A one-dimensional mixture of one Bose gas and four Fermi gases with contact repulsion

Spinless particles fill an infinite line, with ħ = 1, total density 1 and pair potentials λc δ(x − x′). We bound the ground-state energy per particle, E, at λ = 0.02, 0.1, 1 and 5.

Species | Density | Mass | c with A | c with B | c with C | c with D | c with E
A (boson) | 0.2 | 1 | 2 | 1 | 1 | 2 | 0
B (fermion) | 0.1 | 1 | 1 | – | 2 | 0 | 2
C (fermion) | 0.2 | 2 | 1 | 2 | – | 2 | 0
D (fermion) | 0.4 | 2 | 2 | 0 | 2 | – | 2
E (fermion) | 0.1 | 1 | 0 | 2 | 0 | 2 | –

Bounds on E and e(γ) are rounded outwards (lower ones down, upper ones up). Gaps come from the printed numbers.

A Lieb–Liniger gas of density n, inverse mass μ and coupling g has the energy density μn³e(γ)/2, with γ = g/(μn). Here e rises from γ at weak coupling to π²/3, and is enclosed from its integral equation, at the unrounded γ. The lowest state of any symmetry is bosonic, so this is a lower bound for any set of species that share μ and g. Split H into such pieces, where the μ's of those that hold a species add to at most its 1/mass, and the g's of those that hold a pair to at most its λc. The pieces' energies add to a lower bound. Like fermions never meet, so their coupling counts as ∞.

λ | Piece | n | μ | g | γ | e(γ) ≥ | Energy
0.02 | ACD | 0.8 | 0.01 | 0.02 | 2.50 | 1.211 | 0.00310
0.02 | AD | 0.6 | 0.0063 | 0.02 | 5.29 | 1.815 | 0.00123
0.02 | BC | 0.3 | 0.022 | 0.04 | 6.06 | 1.926 | 0.00057
0.02 | BE | 0.2 | 0.046 | 0.04 | 4.35 | 1.653 | 0.00030
0.02 | CD | 0.6 | 0.0055 | 0.02 | 6.06 | 1.926 | 0.00114
0.02 | DE | 0.5 | 0.0071 | 0.04 | 11.3 | 2.393 | 0.00106
0.02 | B | 0.1 | 0.932 | ∞ | ∞ | 3.289 | 0.00153
0.02 | C | 0.2 | 0.4625 | ∞ | ∞ | 3.289 | 0.00608
0.02 | D | 0.4 | 0.4711 | ∞ | ∞ | 3.289 | 0.04958
0.02 | E | 0.1 | 0.9469 | ∞ | ∞ | 3.289 | 0.00156
So E ≥ 0.0661. Unused coupling: AB 0.02.
0.1 | ACD | 0.8 | 0.05 | 0.1 | 2.50 | 1.211 | 0.01550
0.1 | AD | 0.6 | 0.031 | 0.1 | 5.38 | 1.828 | 0.00612
0.1 | BC | 0.3 | 0.11 | 0.2 | 6.06 | 1.926 | 0.00286
0.1 | BE | 0.2 | 0.23 | 0.2 | 4.35 | 1.653 | 0.00152
0.1 | CD | 0.6 | 0.027 | 0.1 | 6.17 | 1.941 | 0.00566
0.1 | DE | 0.5 | 0.036 | 0.2 | 11.1 | 2.383 | 0.00536
0.1 | B | 0.1 | 0.66 | ∞ | ∞ | 3.289 | 0.00109
0.1 | C | 0.2 | 0.313 | ∞ | ∞ | 3.289 | 0.00412
0.1 | D | 0.4 | 0.356 | ∞ | ∞ | 3.289 | 0.03747
0.1 | E | 0.1 | 0.734 | ∞ | ∞ | 3.289 | 0.00121
So E ≥ 0.0809. Unused coupling: AB 0.1.
1 | ACD | 0.8 | 0.27 | 1 | 4.63 | 1.705 | 0.1178
1 | AB | 0.3 | 0.52 | 0.51 | 3.27 | 1.420 | 0.0100
1 | AD | 0.6 | 0.069 | 0.465 | 11.2 | 2.390 | 0.0178
1 | BC | 0.3 | 0.11 | 2 | 60.6 | 3.083 | 0.0046
1 | BE | 0.2 | 0.364 | 2 | 27.5 | 2.860 | 0.0042
1 | CD | 0.6 | 0.113 | 1 | 14.7 | 2.562 | 0.0313
1 | DE | 0.5 | 0.0454 | 2 | 88.1 | 3.145 | 0.0089
1 | A | 0.2 | 0.141 | 0.025 | 0.887 | 0.5823 | 0.0003
1 | B | 0.1 | 0.006 | ∞ | ∞ | 3.289 | 0.00001
1 | C | 0.2 | 0.007 | ∞ | ∞ | 3.289 | 0.0001
1 | D | 0.4 | 0.0026 | ∞ | ∞ | 3.289 | 0.0003
1 | E | 0.1 | 0.5906 | ∞ | ∞ | 3.289 | 0.0010
So E ≥ 0.196. Unused coupling: AB 0.49, AD 0.535.
5 | ACD | 0.8 | 0.5 | 5 | 12.5 | 2.461 | 0.3150
5 | AB | 0.3 | 0.5 | 5 | 33.3 | 2.929 | 0.0198
5 | BE | 0.2 | 0.5 | 10 | 100 | 3.162 | 0.0063
5 | E | 0.1 | 0.5 | ∞ | ∞ | 3.289 | 0.0008
So E ≥ 0.341. Unused coupling: AD 5, BC 10, CD 5, DE 10.

From above, a group of species shares one Lieb–Liniger wavefunction, with μ averaged over its particles and g over its pairs. Groups that overlap are independent, and add the mean field λc n n′ for each two of their species. Separate domains divide the line; n is then the density inside one, and its energy is weighted by its share.

λ | Group | Domain (share) | n | μ | g | γ | e(γ) ≤ | Energy
0.02 | A | 1 (1) | 0.2 | 1 | 0.04 | 0.200 | 0.1647 | 0.00066
0.02 | B | 1 (1) | 0.1 | 1 | ∞ | ∞ | 3.290 | 0.00165
0.02 | C | 1 (1) | 0.2 | 0.5 | ∞ | ∞ | 3.290 | 0.00658
0.02 | D | 1 (1) | 0.4 | 0.5 | ∞ | ∞ | 3.290 | 0.05264
0.02 | E | 1 (1) | 0.1 | 1 | ∞ | ∞ | 3.290 | 0.00165
Mean field adds 0.01040, so E ≤ 0.0736.
0.1 | A | 1 (1) | 0.2 | 1 | 0.2 | 1.00 | 0.6393 | 0.00256
0.1 | B | 1 (1) | 0.1 | 1 | ∞ | ∞ | 3.290 | 0.00165
0.1 | C | 1 (1) | 0.2 | 0.5 | ∞ | ∞ | 3.290 | 0.00658
0.1 | D | 1 (1) | 0.4 | 0.5 | ∞ | ∞ | 3.290 | 0.05264
0.1 | E | 1 (1) | 0.1 | 1 | ∞ | ∞ | 3.290 | 0.00165
Mean field adds 0.05200, so E ≤ 0.1171.
1 | A | 1 (0.42) | 10/21 | 1 | 2 | 4.20 | 1.6247 | 0.03684
1 | C | 1 (0.42) | 10/21 | 0.5 | ∞ | ∞ | 3.2899 | 0.03730
1 | E | 1 (0.42) | 5/21 | 1 | ∞ | ∞ | 3.2899 | 0.00933
1 | B | 2 (0.58) | 5/29 | 1 | ∞ | ∞ | 3.2899 | 0.00489
1 | D | 2 (0.58) | 20/29 | 0.5 | ∞ | ∞ | 3.2899 | 0.15648
Mean field adds 0.09524, so E ≤ 0.341.
5 | A | 1 (0.28) | 5/7 | 1 | 10 | 14.0 | 2.532 | 0.1292
5 | E | 1 (0.28) | 5/14 | 1 | ∞ | ∞ | 3.290 | 0.0210
5 | B | 2 (0.48) | 5/24 | 1 | ∞ | ∞ | 3.290 | 0.0071
5 | D | 2 (0.48) | 5/6 | 0.5 | ∞ | ∞ | 3.290 | 0.2285
5 | C | 3 (0.24) | 5/6 | 0.5 | ∞ | ∞ | 3.290 | 0.1142
So E ≤ 0.500.

Method | λ = 0.02 | λ = 0.1 | λ = 1 | λ = 5
E ≥, pieces of one species (0.09 s per λ) | 0.0631 | 0.0650 | 0.071 | 0.074
E ≥, pieces of up to two species (0.1 s) | 0.0653 | 0.0766 | 0.154 | 0.210
E ≥, pieces of up to three species (0.1 s) | 0.0661 | 0.0809 | 0.196 | 0.341
E ≥, pieces of up to four species (0.1 s) | 0.0661 | 0.0809 | 0.196 | 0.341
E ≥, pieces of up to five species (0.1 s) | 0.0661 | 0.0809 | 0.196 | 0.341
E ≤, all independent | 0.0736 | 0.1171 | 0.592 | 2.675
E ≤, one group | 1.1515 | 1.1515 | 1.152 | 1.152
E ≤, all apart | 0.5668 | 0.6357 | 0.856 | 1.027
E ≤, best grouping | 0.0736 | 0.1171 | 0.341 | 0.500
best gap/upper bound | 10% | 31% | 43% | 32%